Delsarte–Yudin bounds for 25 particles on the sphere S⁷ with the flat-topped repulsion exp(−(r/1.2)⁸)

N = 25 classical particles lie on the unit sphere in ℝ⁸, and r is the chord between two. The energy E sums exp(−(r/1.2)⁸) over all 300 pairs, and E₀ is its minimum. Particles may coincide.

Bounds are rounded outwards (lower ones down, upper ones up). Gaps and the slack on the trial come from the printed bounds, and shares of the slack are rounded so that they add up.

Write exp(−(r/1.2)⁸) as f(t), with t = x·y = 1 − r²/2. The zonal polynomials of S⁷ are P₁ = t, P₂ = (8t² − 1)/7, P₃ = (10t³ − 3t)/7, P₄ = (40t⁴ − 20t² + 1)/21, P₅ = (56t⁵ − 40t³ + 5t)/21, … By the addition theorem, each structure factor S_k = 1 + (2/25) Σ_pairs P_k(t) is a sum of squares. For h = Σ c_k P_k,
E = 312.5 c₀ − 12.5 h(1) + Σ_pairs (f − h) + 12.5 Σ_(k≥1) c_k S_k,
so E₀ ≥ 312.5 c₀ − 12.5 h(1) if h ≤ f and c₁, c₂, … ≥ 0. Numerically f = 0.203 + 0.715 P₁ + 0.844 P₂ − 0.0335 P₃ − 0.979 P₄ − 0.598 P₅ + 0.579 P₆ + … The negative P₃ term rules out h = f.

Linear programs find h, and interval arithmetic proves h ≤ f. The dual optimum (uncertified) gives a particle w partners at each contact point t, and its first negative S_k shows the least degree worth trying next.
degree | t (w) with w ≥ 0.01 | f(t) | lower bound | next S_k ≤ −0.002 (k ≤ 14) | seconds
1 | −0.042 (24) | 0.012 | 3.7 | S₂ = −2.4 | 0.05
2 | −1 (1.9), 0.036 (21.9), 1 (0.16) | <10⁻¹², 0.04, 1 | 12.93 | S₃ = −1.1 | 0.02
3 | −1 (1.6), 0 (21.9), 1 (0.56) | <10⁻¹², 0.024, 1 | 13.65 | – | 0.04

The best of 300 descents puts the particles on 16 sites, to within r = 0.02: 9 sites holding 2 and 7 sites holding 1. Pairs of sites lie at t = −0.996 (×7), −0.995 (×1), −0.035 (×21), −0.018 (×14), 0.0001 (×42), 0.022 (×14), 0.042 (×21). Its S_k start 0.095, 0.040, 0.39, 4.1, 0.29, 2.6. Its verified energy gives 13.65 ≤ E₀ ≤ 15.10. Relative to the upper bound, the gap is 75% at degree 1, 14% at 2 and 9.6% at 3.

A short certificate is exactly
h = 0.0836 + 0.402 P₁ + 0.416 P₂ + 0.098 P₃,
with h ≤ f proved on 16 subintervals. It has h(1) = 0.9996 against f(1) = 1, so E₀ ≥ 13.63. Its slack on the trial is 1.47. From unrounded values, the S_k supply 79.4% of that, including S₁ (32.7%), S₂ (14.3%) and S₃ (32.4%). The table shares out the rest, assigning the trial's pairs to the nearest local minimum of f − h.
t | P₁, P₂, P₃ | f | h | pairs | share of slack
−1 | −1, 1, −1 | <10⁻¹² | −0.0004 | 18 | 1.5%
−9×10⁻⁵ | −9×10⁻⁵, −0.143, 4×10⁻⁵ | 0.0242 | 0.0241 | 273 | 18.9%
1 | 1, 1, 1 | 1.0000 | 0.9996 | 9 | 0.2%

The same h gives E₀ ≥ 0.0418N² − 0.4998N for every N.
N | lower | trial's sites × occupancy | upper
23 | 10.61 | 7×2 + 9×1 | 12.23
24 | 12.08 | 8×2 + 8×1 | 13.65
25 | 13.63 | 9×2 + 7×1 | 15.10
26 | 15.26 | 10×2 + 6×1 | 16.82
27 | 16.97 | 11×2 + 5×1 | 18.31

Must particles come close? If all pairs have r ≥ r₀, h ≤ f is only needed there, and degree 14 gives E ≥ 14.29 for r₀ = 0.3, E ≥ 14.84 for r₀ = 0.4 and E ≥ 15.66 for r₀ = 0.5. The last exceeds the upper bound, so every ground state has a pair with r < 0.5.